Cutting a C₁₄H₁₄ hydrocarbon with one hexagon into fragments: lower bounds in the Hubbard model

The molecule is C₁₄H₁₄, with the SMILES C=CC=C(C=C)C(=C)c1ccccc1. Its 14 carbons, numbered in that order, have one π orbital each, and the 14 bonds are 1–2–3–4–5–6, 7–8, 9–10–11–12–13–14, 4–7, 7–9 and 9–14. The Hamiltonian is H = −t Σ hᵢⱼ + U Σ nᵢ↑nᵢ↓, where hᵢⱼ = Σσ (c†ᵢσ cⱼσ + h.c.) hops along a bond. Here t = 1 and U = 6, so energies are in units of t.

We bound E₀, the lowest energy of this finite lattice model with 14 π electrons, using interacting pieces of at most six atoms.

Bounds are rounded outwards (lower ones down, upper ones up, after a tiny safety margin that can shift even round values). Gaps and percentages come from the printed numbers.

From above, the best determinant found, which breaks spin symmetry with |n↑ − n↓| up to 0.95, gives −4.514 and a matrix-product state of bond dimension 200 gives E₀ ≤ −5.957, with a hopping energy of −11.0. For a lower bound, put xᵢ = nᵢ − 1 and qᵢ = xᵢ²/2. Since Σxᵢ = 0, the on-site terms equal 6Σqᵢ. If H is cut into pieces, E₀ is at least the sum of their lowest eigenvalues, each taken over all electron numbers N and spins S (Anderson's bound).

Start with the bonds. Each term is shared equally among those of the 14 pieces that contain it. Like pieces share a row.

piece | how many | N, S | energy ≥
−h₁₂ + 6q₁ + 3q₂ | 2 | 2, 0 | −0.7604
−h₂₃ + 3(q₂ + q₃) | 5 | 2, 0 | −1.0001
−h₃₄ + 3q₃ + 2q₄ | 4 | 2, 0 | −1.1085
−h₄₇ + 2(q₄ + q₇) | 2 | 2, 0 | −1.2361
−h₇₈ + 2q₇ + 6q₈ | 1 | 2, 0 | −0.8285

So E₀ ≥ −2×0.7604 − 5×1.0001 − 4×1.1085 − 2×1.2361 − 0.8285 = −14.2560. The pieces' ground states disagree: ⟨q₇⟩ is 0.073 in {7, 8} but 0.138 in {7, 9} (the symmetry-averaged trial state has 0.073). Moving a little of a term to the piece where it contributes the higher energy raises the sum.

The next table tunes the shares, then adds a free-electron piece that spans the whole graph (its minimum is −Σ|one-electron levels|), and then lets overlapping pieces trade terms Sᵢ·Sⱼ, xᵢxⱼ and longer hops that cancel in the sum. A piece that lies inside a larger one is dropped. A linking piece is a bond that those rings miss, with its neighbours if that makes at most six.

pieces | how many | atoms in each | equal | tuned | free piece | trades | gap/hopping energy | seconds
bonds | 14 | 2 | −14.256 | −14.001 | −12.359 | −12.359 | 58% | 2.0
stars (an atom and its neighbours) | 11 | 3–4 | −8.385 | −6.997 | −6.997 | −6.899 | 8.6% | 4.2
connected triples | 17 | 3 | −9.110 | −7.848 | −7.848 | −7.763 | 16% | 5.9
hexagons with linking pieces | 6 | 4–6 | −7.546 | −6.313 | −6.313 | −6.227 | 2.5% | 24
connected sets of four | 24 | 4 | −9.093 | −6.704 | −6.704 | −6.578 | 5.6% | 20
bonds with all their neighbours | 11 | 4–6 | −8.233 | −6.518 | −6.518 | −6.416 | 4.2% | 23

For the hexagons with linking pieces, the three steps remove 78%, 0% and 5% of the equal shares' gap.

Here is a whole certificate on the hexagons with linking pieces, with the shares from the column “tuned” rounded. One piece is left with no terms. A piece's slack is its mean in the trial state less its bound.

piece | copies | N, S | energy ≥ | slack
−(h₁₂ + h₂₃) − 0.4h₃₄ + 6(q₁ + q₂) + 5q₃ − 0.3q₄ | 1 | 3, 1/2 or 5, 1/2 | −1.155 | 0.051
−0.5h₃₄ − 0.9h₄₅ − 0.4h₄₇ − h₅₆ + 0.9q₃ + 5.1q₄ + 6(q₅ + q₆) − 0.1q₇ | 1 | 4, 0 or 6, 0 | −1.269 | 0.090
−0.1(h₃₄ + h₄₅ + h₇₉) − 0.2(h₄₇ + h₇₈) + 0.1q₃ + 1.3(q₄ + q₈) + 1.2q₇ | 1 | 6, 0 | −0.293 | 0.034
−0.4h₄₇ − 0.8h₇₈ − 0.9h₇₉ − 0.5(h₉,₁₀ + h₉,₁₄) − 0.1q₄ + 4.9q₇ + 4.7q₈ + 6.1q₉ + 0.4(q₁₀ + q₁₄) | 1 | 6, 0 | −1.320 | 0.140
−0.5(h₉,₁₀ + h₉,₁₄) − (h₁₀,₁₁ + h₁₁,₁₂ + h₁₂,₁₃ + h₁₃,₁₄) − 0.1q₉ + 5.6(q₁₀ + q₁₄) + 6(q₁₁ + q₁₂ + q₁₃) | 1 | 6, 0 | −2.294 | 0.058

So E₀ ≥ −1.155 − 1.269 − 0.293 − 1.320 − 2.294 = −6.331. The slacks add up to 0.373, which is this certificate's gap up to rounding, and 38% of that lies in the piece on {4, 7, 8, 9, 10, 14}. The best entry in the table of all the cuts gives −6.227 ≤ E₀ ≤ −5.957.